One electron on the bare nuclei of CH₃FO₂ (SMILES OC(O)F)

The 7 nuclei of CH₃FO₂ are fixed by this idealized Z-matrix, in bohr and degrees:
O1
C2 O1 2.65
O3 C2 2.65 O1 111
F4 C2 2.55 O1 106 O3 115
H5 O1 1.85 C2 103 O3 −100
H6 C2 2.05 O1 112 H5 135
H7 O3 1.85 C2 103 O1 100
One nonrelativistic electron in ℝ³ has H = −½Δ − Σ Zᵢ/rᵢ in atomic units. We enclose the deepest levels of this ion, CH₃FO₂³³⁺.

Bounds are rounded outwards (lower ones down, upper ones up). Percentages come from the printed numbers.

Near a nucleus Z, the other 6 attract by Φ + U₁ + U₂ + …, where the multipole Uₗ has the angular mean square (Mₗrˡ)²/(2l+1), so M₁ is the field. Its 1s level should be near e = −Z²/2 − Φ. Distances are shown rounded, but all sums use them unrounded.
O1: Φ = 6/2.65 + 8/4.37 + 9/4.15 + 1/1.85 + 1/3.91 + 1/5.20 ≈ 7.251, so e ≈ −39.251. The fields, 0.85 from C2, 0.52 from F4, 0.42 from O3, 0.29 from H5 and 2 more, combine to M₁ = 1.73; M₂ = 0.406 and M₃ = 0.175.
C2: Φ = 2×8/2.65 + 9/2.55 + 2×1/3.56 + 1/2.05 ≈ 10.617, so e ≈ −28.617. The fields, 1.4 from F4, 1.1 from O1, 1.1 from O3, 0.24 from H6 and 2 more, combine to M₁ = 1.22; M₂ = 0.317 and M₃ = 0.448.
O3: Φ = 8/4.37 + 6/2.65 + 9/4.16 + 1/5.20 + 1/3.89 + 1/1.85 ≈ 7.248, so e ≈ −39.248. The fields, 0.85 from C2, 0.52 from F4, 0.42 from O1, 0.29 from H7 and 2 more, combine to M₁ = 1.73; M₂ = 0.406 and M₃ = 0.175.
F4: Φ = 8/4.15 + 6/2.55 + 8/4.16 + 1/3.86 + 1/3.78 + 1/3.87 ≈ 6.983, so e ≈ −47.483. The fields, 0.92 from C2, 0.46 from O1, 0.46 from O3, 0.070 from H6 and 2 more, combine to M₁ = 1.81; M₂ = 0.475 and M₃ = 0.145.

Cutting space into disjoint balls and their exterior, with Neumann conditions, lowers every level. For a nucleus alone in a ball of radius d, the slopes of hydrogen's regular s and p solutions at Zd give floors, in units of Z²: F (d = 1.1) has its first two levels above −0.501×81 and −0.142×81; O (d = 1) has its first two levels above −0.501×64 and −0.159×64; C (d = 0.8) has its first two levels above −0.509×36 and −0.193×36; H (d = 0.5) has no level under −3.056. In C2's ball the others attract by at most Σ Z/(distance − 0.8) ≈ 2×8/1.85 + 9/1.75 + 2×1/2.76 + 1/1.25, which rounds up to 15.4. The exterior's potential is harmonic, so it is lowest on some ball's surface. For each ball, here are that attraction, the floors under its first two levels, and the floor under the potential on its surface.
ball | others | first | second | surface
O1, O3 | 10.7 | −42.8 | −20.9 | −18.7
C2 | 15.4 | −33.8 | −22.4 | −22.9
F4 | 10.5 | −51.1 | −22.1 | −18.7
H5 (the worst H) | 12.7 | −15.8 | – | −14.7
So at most 4 levels lie under ρ = −22.9, set by C2's surface, and the ground energy is at least −51.1, against −578 for the united atom.

With that count, Temple's lower bound lies about σ²/(−22.9 − e) under the energy of a trial function with variance σ². A plain 1s has σ² ≈ M₁²/Z² + 9M₂²/2Z⁴ + 45M₃²/Z⁶. The factor 1 + Σ Uₗ(1/(lZ²) + r/((l+1)Z)), over l ≤ L, cancels those multipoles and gains about 9M₁²/4Z⁴ + 15M₂²/2Z⁶ + 525M₃²/8Z⁸.
O1: σ² ≈ 1.73²/64 + 0.406²/910 + 0.175²/5825 ≈ 0.047, and with every remainder bounded it is at most 0.048, costing 0.048/16.4 = 0.0029. Polarizing gains 0.0016 + 4.7×10⁻⁶ + 1.2×10⁻⁷, and leaves σ² ≤ 0.00028, 2.9×10⁻⁵, 2.2×10⁻⁵ for L = 1, 2, 3.
C2: σ² ≈ 1.22²/36 + 0.317²/288 + 0.448²/1037 ≈ 0.042, and with every remainder bounded it is at most 0.043, costing 0.043/5.72 = 0.0075. Polarizing gains 0.0026 + 1.6×10⁻⁵ + 7.8×10⁻⁶, and leaves σ² ≤ 0.00057, 0.00033, 9.1×10⁻⁵ for L = 1, 2, 3.
O3: σ² ≈ 1.73²/64 + 0.406²/910 + 0.175²/5825 ≈ 0.047, and with every remainder bounded it is at most 0.047, costing 0.047/16.3 = 0.0029. Polarizing gains 0.0016 + 4.7×10⁻⁶ + 1.2×10⁻⁷, and leaves σ² ≤ 0.00028, 2.9×10⁻⁵, 2.2×10⁻⁵ for L = 1, 2, 3.
F4: σ² ≈ 1.81²/81 + 0.475²/1458 + 0.145²/11810 ≈ 0.041, and with every remainder bounded it is at most 0.041, costing 0.041/24.6 = 0.0017. Polarizing gains 0.0011 + 3.2×10⁻⁶ + 3.2×10⁻⁸, and leaves σ² ≤ 0.00022, 1.3×10⁻⁵, 9.6×10⁻⁶ for L = 1, 2, 3.

Lehmann's method treats the 4 functions together: if (H−λ)(H−ρ) is negative on the span of m of them, m levels lie between λ and ρ. Terms between sites are bounded by Cauchy–Schwarz. This and Ritz's upper bounds take 0.4 s of interval arithmetic. The table has each level's enclosure without polarization, its widths before rounding as L grows, and the best enclosure.
level | near | L=0 | widths at L=1, 2, 3 | best | width/Φ
1 | F4 | [−47.4849, −47.4831] | 9×10⁻⁶, 4×10⁻⁷, 3×10⁻⁷ | [−47.4842742, −47.4842737] | 7×10⁻⁶%
2 | O1 | [−39.2541, −39.2511] | 2×10⁻⁵, 2×10⁻⁶, 1×10⁻⁶ | [−39.252817, −39.252815] | 3×10⁻⁵%
3 | O3 | [−39.2511, −39.2481] | 2×10⁻⁵, 2×10⁻⁶, 1×10⁻⁶ | [−39.249843, −39.249841] | 3×10⁻⁵%
4 | C2 | [−28.6248, −28.6172] | 0.0001, 6×10⁻⁵, 2×10⁻⁵ | [−28.61988, −28.61986] | 0.0002%

Only the rounding of the Z-matrix makes Φ differ within {O1, O3}, which symmetry would make equivalent. To more digits C2's e is in [−28.6172598, −28.6172597], so level 4 lies between 0.00260 and 0.00263 below it. The balls' −51.1 was 7.6% too low.